Freezing one spin at a time: a lower bound for a 15-site piece of the square lattice in the attractive Hubbard model

The sites, with one orbital each, lie on a square grid:

 1   2   3
 4   5   6
 7   8   9  10
        11  12  13
            14  15

The 20 nearest-neighbour bonds are 1–2–3, 4–5–6, 7–8–9–10, 11–12–13, 14–15, 1–4, 2–5, 3–6, 4–7, 5–8, 6–9, 9–11, 10–12, 12–14 and 13–15. The Hamiltonian is H = −Σ tᵢⱼhᵢⱼ + U Σ nᵢ↑nᵢ↓, where hᵢⱼ = Σσ (c†ᵢσ cⱼσ + h.c.) hops along a bond. The hopping tᵢⱼ is −0.3 on the diagonals 1–5, 2–4, 2–6, 3–5, 4–8, 5–7, 5–9, 6–8, 6–10, 8–11, 9–12, 10–11, 10–13, 11–14, 12–15 and 13–14, and 1 on the other bonds, with U = −4.

We bound E₀, the lowest energy of this finite lattice model with 14 electrons, from below using only 15×15 matrices.

Bounds are rounded outwards (lower ones down, upper ones up), unless marked “about”. Gaps and percentages come from the printed numbers.

The one-electron levels are −2.260, −1.971, −1.633, −1.437, −1.097, −0.758, −0.594, −0.470, −0.171, 0.037, 0.730, 1.428, 1.725, 2.854 and 3.617, so 14 free electrons close a shell below a gap of 0.124. Minimizing the one-body part and the interaction separately gives about −47.50. From above, the best determinant found gives −36.301 and a matrix-product state of bond dimension 200 gives E₀ ≤ −37.742, a correlation energy of 1.441.

Every multiplet has a state with seven electrons of each spin. Write H = H↑ + H↓, where H↑ has the up spins' one-body terms and half of the interaction. The down electrons don't move in H↑ (a Falicov–Kimball model), so its minimum is found by freezing them on seven sites, lowering those by 2, and filling the lowest seven levels. H↓ has the same minimum. There are 6,435 patterns, in 3,295 symmetry classes, and all were bounded in interval arithmetic in 0.1 s. These are the lowest eight and the highest two. A bond is cut if just one of its ends holds a frozen electron.

frozen on | equivalent patterns | nearest-neighbour bonds cut | moving electrons there | energy ≥
{2, 4, 6, 8, 9, 12, 15} | 1 | 18 | 5.69 | −19.6333
{1, 3, 5, 7, 9, 12, 15} | 1 | 20 | 5.80 | −19.6155
{2, 4, 5, 6, 9, 12, 15} | 2 | 15 | 5.59 | −19.5231
{2, 4, 5, 6, 8, 12, 15} | 1 | 14 | 5.55 | −19.4958
{2, 4, 6, 8, 10, 12, 15} | 2 | 18 | 5.74 | −19.4798
{2, 4, 6, 8, 10, 11, 15} | 1 | 18 | 5.70 | −19.4671
{2, 4, 6, 8, 12, 13, 14} | 1 | 16 | 5.61 | −19.4664
{2, 4, 6, 8, 10, 13, 14} | 2 | 18 | 5.70 | −19.4568
{1, 3, 4, 7, 11, 13, 15} | 2 | 9 | 5.34 | −17.9604
{1, 2, 3, 4, 7, 13, 15} | 2 | 6 | 5.09 | −17.8856

With {2, 4, 6, 8, 9, 12, 15} frozen, the filled levels are −3.741, −3.200, −3.071, −2.749, −2.617, −2.565 and −1.689, and the next is −0.585. Before rounding, the filled levels add up to the table's first energy, so E₀ ≥ 2×(−19.6333) = −39.2666. That closes 84% of the distance from −47.50 to the upper bound and leaves 106% of the correlation energy.

Nothing yet makes the frozen and the moving electrons share one density, as the two spins do at Sᶻ = 0 in any multiplet. Adding Σ wᵢ(nᵢ↑ − nᵢ↓) to H↑ and subtracting it from H↓ leaves H unchanged, and keeps the halves mirror images. A moving electron now pays wᵢ and a frozen one −wᵢ. The table gives mean densities per spin and site for the pattern above, each rounded on its own, and tuned values of w, with w₁ = 0.

equivalent sites | frozen | moving | trial state | w
1 | 0 | 0.19 | 0.39 | 0
2, 4 | 1 | 0.81 | 0.63 | 0.01
3, 7 | 0 | 0.14 | 0.33 | −0.07
5 | 0 | 0.27 | 0.61 | 0.06
6, 8 | 1 | 0.81 | 0.59 | −0.01
9 | 1 | 0.79 | 0.61 | 0.2
10, 11 | 0 | 0.15 | 0.24 | 0.54
12 | 1 | 0.81 | 0.69 | 0.3
13, 14 | 0 | 0.13 | 0.26 | 0.25
15 | 1 | 0.84 | 0.62 | 0.02

lowest patterns now | bonds cut | filled levels' sum ≥ | Σw over the pattern | energy ≥
{1, 3, 5, 7, 9, 12, 15} | 20 | −19.0920 | 0.44 | −19.5320
{2, 4, 6, 8, 10, 11, 13} | 18 | −18.1989 | 1.33 | −19.5289
{2, 4, 6, 8, 10, 13, 14} | 18 | −18.4885 | 1.04 | −19.5285
{2, 4, 6, 8, 9, 12, 15} | 18 | −19.0084 | 0.52 | −19.5284
{2, 4, 6, 8, 10, 11, 12} | 16 | −18.1433 | 1.38 | −19.5233
{2, 4, 6, 8, 10, 11, 15} | 18 | −18.3956 | 1.1 | −19.4956

So E₀ ≥ 2×(−19.5320) = −39.0640, and the gap shrinks by 13%, to 92% of the correlation energy. For other U and electron numbers N the same steps give:

U | N | a lowest pattern at w = 0 | bonds cut | E₀ ≥ | with tuned w | E₀ ≤ (determinant)
0.5 | 14 | {1, 3, 7, 10, 11, 13, 14} | 14 | −18.291 | −18.018 | −17.806
2 | 14 | {1, 3, 7, 10, 11, 13, 14} | 14 | −15.574 | −14.829 | −13.205
4 | 14 | {1, 3, 7, 10, 11, 13, 14} | 14 | −13.112 | −12.213 | −9.206
8 | 14 | {1, 3, 7, 10, 11, 13, 14} | 14 | −10.378 | −9.534 | −6.136
16 | 14 | {1, 3, 7, 10, 11, 13, 14} | 14 | −8.209 | −7.481 | −4.449
−4 | 8 | {2, 4, 9, 12} | 14 | −24.119 | −23.412 | −21.842
−4 | 10 | {2, 4, 9, 12, 15} | 16 | −29.317 | −28.812 | −26.773
−4 | 12 | {2, 4, 6, 8, 12, 15} | 18 | −34.540 | −34.084 | −31.658
−4 | 16 | {2, 4, 6, 8, 10, 11, 13, 14} | 20 | −43.740 | −43.517 | −40.700
−4 | 18 | {2, 4, 5, 6, 8, 10, 11, 13, 14} | 16 | −47.944 | −47.410 | −44.680
−4 | 20 | {2, 4, 5, 6, 8, 10, 11, 13, 14, 15} | 14 | −51.500 | −51.166 | −48.413